A two-dimensional donor with Rashba and Dresselhaus couplings, in an in-plane Zeeman field

In effective atomic units, H = ½p² + σ_xp_y − 2σ_yp_x − 0.1σ_x − 1/r, with Pauli matrices σ. The Rashba and Dresselhaus constants are 1.5 and −0.5, with x along [110]. Enclose E, the second level with even parity under x → −x combined with σ_x, in the 2D continuum.

Bounds, including intermediate ones, are rounded outwards (lower ones down, upper ones up). Gaps and percentages come from the printed numbers.

Without the attraction, H₀ has the lowest band ½p² − √((p_y − 0.1)² + (2p_x)²). At its minimum the spin makes an angle with the field whose cosine is 1/30, and the energy is E₀ = −2²/2 − 0.1²/6 ≈ −2.00167. Below, a label (m, spin) stands for its normalized projection on the mirror sector, so that m = 0 with ↑ has the spinor (|↑⟩ + |↓⟩)/√2.

Giving 0.125p² to the attraction puts its second level in this sector, n = 3/2, at −(2/9)/0.25. Then the band of H₀ − 0.125p² starts at −2²/1.5 − 0.75·0.1²/6 ≥ −2.6680. Together, E ≥ −3.5569.

To prove E ≥ ε, show that H − ε has at most one negative eigenvalue. For a share t of the kinetic energy, write H − ε = [t(p² + λ²)/2 − 1/r] + W. The bracket is diagonal in the Sturmians, which are Coulomb functions with the common exponent λ and ⟨1/r⟩ = 1. Its entries are tλn − 1, with n = radial nodes + |m| + ½, so only the first few are negative. If W ≥ 0, then W ≥ WP(PWP)⁻¹PW for any projector P (Aronszajn), and with P on a few Sturmians that leaves a finite matrix.

Now P takes all Sturmians with n ≤ N. The upper bound is Rayleigh–Ritz's in the same shells, with its own λ, and both are checked in interval arithmetic.
N | functions | λ | t | lower | upper | gap/binding | seconds, given λ
3/2 | 4 | 2.5 | 0.19 | −3.07 | −0.3 | 8.7 | 0.009
5/2 | 9 | 2.5 | 0.14 | −2.77 | −1.68 | 3.4 | 0.01
9/2 | 25 | 2.5 | 0.096 | −2.52 | −2.12 | 1.3 | 0.01
13/2 | 49 | 2 | 0.095 | −2.402 | −2.254 | 0.47 | 0.01
19/2 | 100 | 2 | 0.08 | −2.338 | −2.304 | 0.11 | 0.02
27/2 | 196 | 2 | 0.076 | −2.3203 | −2.3174 | 0.0091 | 0.04
39/2 | 400 | 2 | 0.076 | −2.318736 | −2.318686 | 1.6e-4 | 0.2
49/2 | 625 | 2 | 0.076 | −2.3187118 | −2.3187102 | 5.0e-6 | 0.5
With E₀ = −1201/600, the binding energy obeys 0.3170435 ≤ E₀ − E ≤ 0.3170452, and relative gaps use its lower end. The earlier lower bound falls short of the best upper one by 391% (shared kinetic energy).

Keeping only the lowest angular momenta, at N = 27/2 and the same λ, with t searched afresh:
max abs(m) | its weight in ψ at N = 49/2 (uncertified) | lower | upper
0 | 0.0367 | −3.8 | −0.3
1 | 0.1824 | −3.08 | −1.66
2 | 0.2006 | −2.76 | −1.98
3 | 0.1888 | −2.61 | −2.12
4 | 0.1615 | −2.52 | −2.20

The best Ritz function's moments (uncertified) are ⟨1/r⟩ ≈ 0.686, ⟨r⟩ ≈ 2.16, ⟨σ_xp_y⟩ ≈ −0.225, ⟨σ_yp_x⟩ ≈ 1.86 and ⟨σ_x⟩ ≈ 0.0779.

Other levels, bounded the same way:
sector | level | lower | upper | level − E ≥ | ≤
odd mirror parity | 1 | −4.16304 | −4.16303 | −1.84433 | −1.84431
even mirror parity | 1 | −4.24851 | −4.24850 | −1.92980 | −1.92978

Varying the Zeeman field:
Zeeman field | E₀ | binding at least | at most
0 | −2 | 0.31289 | 0.31295
0.05 | −2.000 | 0.31487 | 0.31493
0.1 | −1201/600 | 0.31704 | 0.31705
0.2 | −301/150 | 0.32180 | 0.32185
0.4 | −152/75 | 0.33326 | 0.33330